The third gap of the optical superlattice 5 cos 6x + 3 cos 8x

An atom on the infinite line has H = −d²/dx² + V with V = 5 cos 6x + 3 cos 8x, of period π, in recoil units. Bound the gap between bands 3 and 4.

Bounds are rounded outwards (lower ones down, upper ones up). Percentages, and bounds on the gap for this V, come from the printed numbers.

V is even, so by Floquet theory gap n lies between the levels aₙ and bₙ that grow out of cos nx and sin nx. Here they are a₃ and b₃, of antiperiod π. Subdividing the period proves V ≥ v = −7.22, against −8 from the amplitudes alone.

a₃ is the second level among cos x, cos 3x, cos 5x, …, where
V cos x = 2.5 cos 5x + 4 cos 7x + 1.5 cos 9x
V cos 3x = 2.5 cos 3x + 1.5 cos 5x + 2.5 cos 9x + 1.5 cos 11x
V cos 5x = 2.5 cos x + 1.5 cos 3x + 2.5 cos 11x + 1.5 cos 13x
Twice the mean of f(H − E)g, for f and g up to cos 5x, is the matrix

  [1 − E, 0, 2.5]
  [0, 11.5 − E, 1.5]
  [2.5, 1.5, 25 − E]

At E = 11.35 its pivots in Gaussian elimination (exact in sign) are −10.4, 0.150 and −0.746. As two are negative, min–max gives a₃ < 11.35. On the omitted waves H − E ≥ q² + v − E, where q ≥ 7 is the wave number. So the Schur complement is at least the matrix minus Σ uuᵀ/(q² + v − E), with u each wave's column of couplings. For the lower bound take E = 11.23:

omitted | u | denominator
cos 7x | (4, 0, 0) | 49 − 7.22 − 11.23 = 30.55
cos 9x | (1.5, 2.5, 0) | 81 − 7.22 − 11.23 = 62.55
cos 11x | (0, 1.5, 2.5) | 121 − 7.22 − 11.23 = 102.55
cos 13x | (0, 0, 1.5) | 169 − 7.22 − 11.23 = 150.55

The entries that change are
(1, 1): −10.23 − 16/30.55 − 2.25/62.55 ≈ −10.789703
(1, 2): 0 − 3.75/62.55 ≈ −0.059952
(2, 2): 0.27 − 6.25/62.55 − 2.25/102.55 ≈ 0.148139
(2, 3): 1.5 − 3.75/102.55 ≈ 1.463432
(3, 3): 13.77 − 6.25/102.55 − 2.25/150.55 ≈ 13.694109

The pivots become −10.8, 0.148 and 0.121. As only one is negative, a₃ ≥ 11.23.

b₃ is the second level among sin x, sin 3x, sin 5x, …, where
V sin x = −2.5 sin 5x + sin 7x + 1.5 sin 9x
V sin 3x = −2.5 sin 3x − 1.5 sin 5x + 2.5 sin 9x + 1.5 sin 11x
V sin 5x = −2.5 sin x − 1.5 sin 3x + 2.5 sin 11x + 1.5 sin 13x
Up to sin 5x the matrix is

  [1 − E, 0, −2.5]
  [0, 6.5 − E, −1.5]
  [−2.5, −1.5, 25 − E]

At E = 6.39 its pivots are −5.39, 0.110 and −0.685. As two are negative, b₃ < 6.39. For the lower bound take E = 6.27:

omitted | u | denominator
sin 7x | (1, 0, 0) | 49 − 7.22 − 6.27 = 35.51
sin 9x | (1.5, 2.5, 0) | 81 − 7.22 − 6.27 = 67.51
sin 11x | (0, 1.5, 2.5) | 121 − 7.22 − 6.27 = 107.51
sin 13x | (0, 0, 1.5) | 169 − 7.22 − 6.27 = 155.51

The entries that change are
(1, 1): −5.27 − 1/35.51 − 2.25/67.51 ≈ −5.3315
(1, 2): 0 − 3.75/67.51 ≈ −0.0555
(2, 2): 0.23 − 6.25/67.51 − 2.25/107.51 ≈ 0.1165
(2, 3): −1.5 − 3.75/107.51 ≈ −1.5349
(3, 3): 18.73 − 6.25/107.51 − 2.25/155.51 ≈ 18.6574

The pivots become −5.33, 0.117 and 0.384. As only one is negative, b₃ ≥ 6.27.

So 4.84 ≤ a₃ − b₃ ≤ 5.08. With other numbers of waves in each sector:

waves | b₃ | a₃ | uncertainty/gap | time
2 | [6.21, 6.51] | [11.07, 11.51] | 15% | 2 ms
3 | [6.27, 6.39] | [11.23, 11.35] | 4.8% | 2 ms
4 | [6.27, 6.39] | [11.23, 11.35] | 4.8% | 2 ms
5 | [6.280, 6.308] | [11.241, 11.257] | 0.89% | 2 ms
6 | [6.28223, 6.28238] | [11.24213, 11.24233] | 0.0071% | 2 ms
7 | [6.282238, 6.282297] | [11.242136, 11.242195] | 0.0024% | 2 ms
8 | [6.282239, 6.282268] | [11.242137, 11.242163] | 0.0011% | 2 ms
9 | [6.2822401, 6.2822419] | [11.24213834, 11.24213899] | 4.9×10⁻⁵% | 2 ms

The gap therefore lies in [4.95989644, 4.95989889]. Against a₃ ≈ 11.24214, the upper bound from three waves, 11.34224, is 0.10010 too high and the lower one, 11.23124, is 0.01090 too low. Using the smallest denominator throughout would leave it 0.14586 too low. Aronszajn's projection of V − v on the same waves leaves it 0.00930 too low.

Perturbatively, a₃ − b₃ is about twice the amplitude for scattering from wave number −3 to 3. Keeping only forward steps:
−3 → 3: 2.5
Twice that is about 5.00, which is 1.01 times the true value.

Changing one amplitude:

amplitude of cos 8x | a₃ − b₃
−3 | [4.96, 4.97]
0 | [4.99, 5.00]
1.5 | [4.98, 4.99]
3 | [4.95, 4.96]
6 | [4.86, 4.87]
9 | [4.72, 4.73]